An electron and a repulsive charge in a hard sphere with a magnetic field

In atomic units and without spin, H = ½(p + A)² + 1/r, with A = 0.45(−y, x, 0), in the continuum ball r < 3, with ψ = 0 at its wall. Enclose E, the lowest level with L_z = −2 and odd parity in z. Levels are counted within that sector.

Bounds are rounded outwards (lower ones and floors down, upper ones up). Gaps come from the printed numbers.

Split off U = 0.10125(x² + y²), which is at least 0 in the ball. The rest, including 0.45L_z, separates, and local energies bound its first levels:
level | orbital | at least
1 | 4f | 2.314
2 | 6h | 4.424
3 | 5f | 5.744

Try f = r³(3 − r)Y(3, −2), where Y(ℓ, m) are normalized spherical harmonics with Condon–Shortley signs.
  (x² + y²)Y(3, −2) = r²[(2/3)Y(3, −2) − (2√11/33)Y(5, −2)], and ⟨r²⟩ = 135/26.
With ⟨½p²⟩ = 55/18 and ⟨1/r⟩ = 11/24, ⟨H⟩ ≈ 55/18 + 11/24 − 0.9 + 0.35048, so E ≤ 2.965, and the variance is 4.752. Temple's bound E ≥ ⟨H⟩ − variance/(ρ − ⟨H⟩) needs a floor ρ under level 2 but above ⟨H⟩, and 4.424 is one.

To raise it, replace U by sU, so that every level rises with s. A floor ρ for one level then stays valid at larger s. There, each negative root of (H − ρ)v = μ(H − ρ)²v in a basis gives a floor ρ + 1/μ for one of the levels below (Lehmann). With 56 polynomials, and each s chosen beforehand from their Ritz values:
s | floor used | new floors, from level 1 | seconds, given the matrices
1 | 5.744 for level 3 | 2.609, 4.708 | 0.003
With ρ = 4.708 as the floor for level 2, the single function f gives about 2.9644 − 4.752/1.744, so E ≥ 0.2. Four orthogonal functions, each normalized, do better:
function | row of H | row of H² | coefficient
r³(3 − r)Y(3, −2) | 2.96437, 1.28962, −0.11030, 0 | 13.5394, 25.5656, −1.0485, −0.5118 | 100
r³(3 − r)(r − 9/4)Y(3, −2) | 1.28962, 7.40838, −0.05740, −0.08695 | 25.5656, 105.3794, −1.2042, −2.2507 | −25
r⁵(3 − r)Y(5, −2) | −0.11030, −0.05740, 5.69395, 2.77162 | −1.0485, −1.2042, 53.7585, 100.9567 | 3
r⁵(3 − r)(r − 39/16)Y(5, −2) | 0, −0.08695, 2.77162, 12.67999 | −0.5118, −2.2507, 100.9567, 352.4646 | −1
That mixture has ⟨H⟩ ≈ 27811.21582/10635 ≈ 2.61506, ⟨H²⟩ ≈ 73200.0309/10635 ≈ 6.8829 and variance 0.0444, so 2.593 ≤ E ≤ 2.616.

Lehmann's lower bound is Temple's for the best mixture. Here it and Ritz's upper bound use polynomials in r, x, y and z that vanish at the wall, and Δ ≈ 2.10 is the distance to level 2.
degree | functions | Lehmann from 4.424 | Lehmann from 4.708 | Ritz | gap/Δ | seconds, given the matrices
4 | 1 | −0.3 | 0.2 | 3.0 | 1.3 | 0.003
5 | 2 | 2.590 | 2.594 | 2.618 | 0.011 | 0.003
6 | 4 | 2.591 | 2.594 | 2.614 | 0.0095 | 0.003
7 | 6 | 2.60916 | 2.60932 | 2.60955 | 1.1e-4 | 0.003
8 | 9 | 2.60933 | 2.60939 | 2.60954 | 7.1e-5 | 0.003
10 | 16 | 2.60951454 | 2.60951463 | 2.60951508 | 2.1e-7 | 0.003

The best function has ⟨x² + y²⟩ ≈ 2.84 (f has 3.46), and its largest weights are 0.9979 on Y(3, −2), 0.0020 on Y(5, −2) and 1.3e-6 on Y(7, −2) (uncertified).

Scaling the applied field:
factor | steps in s | level 2's floor before | after | lower | upper
0.1 | 0 | 5.234 | 5.234 | 3.12769 | 3.12770
0.3 | 0 | 5.054 | 5.054 | 2.97179 | 2.97180
0.7 | 0 | 4.694 | 4.694 | 2.73091 | 2.73092
1 | 1 | 4.424 | 4.708 | 2.60951 | 2.60952
1.3 | 1 | 4.154 | 4.629 | 2.53484 | 2.53485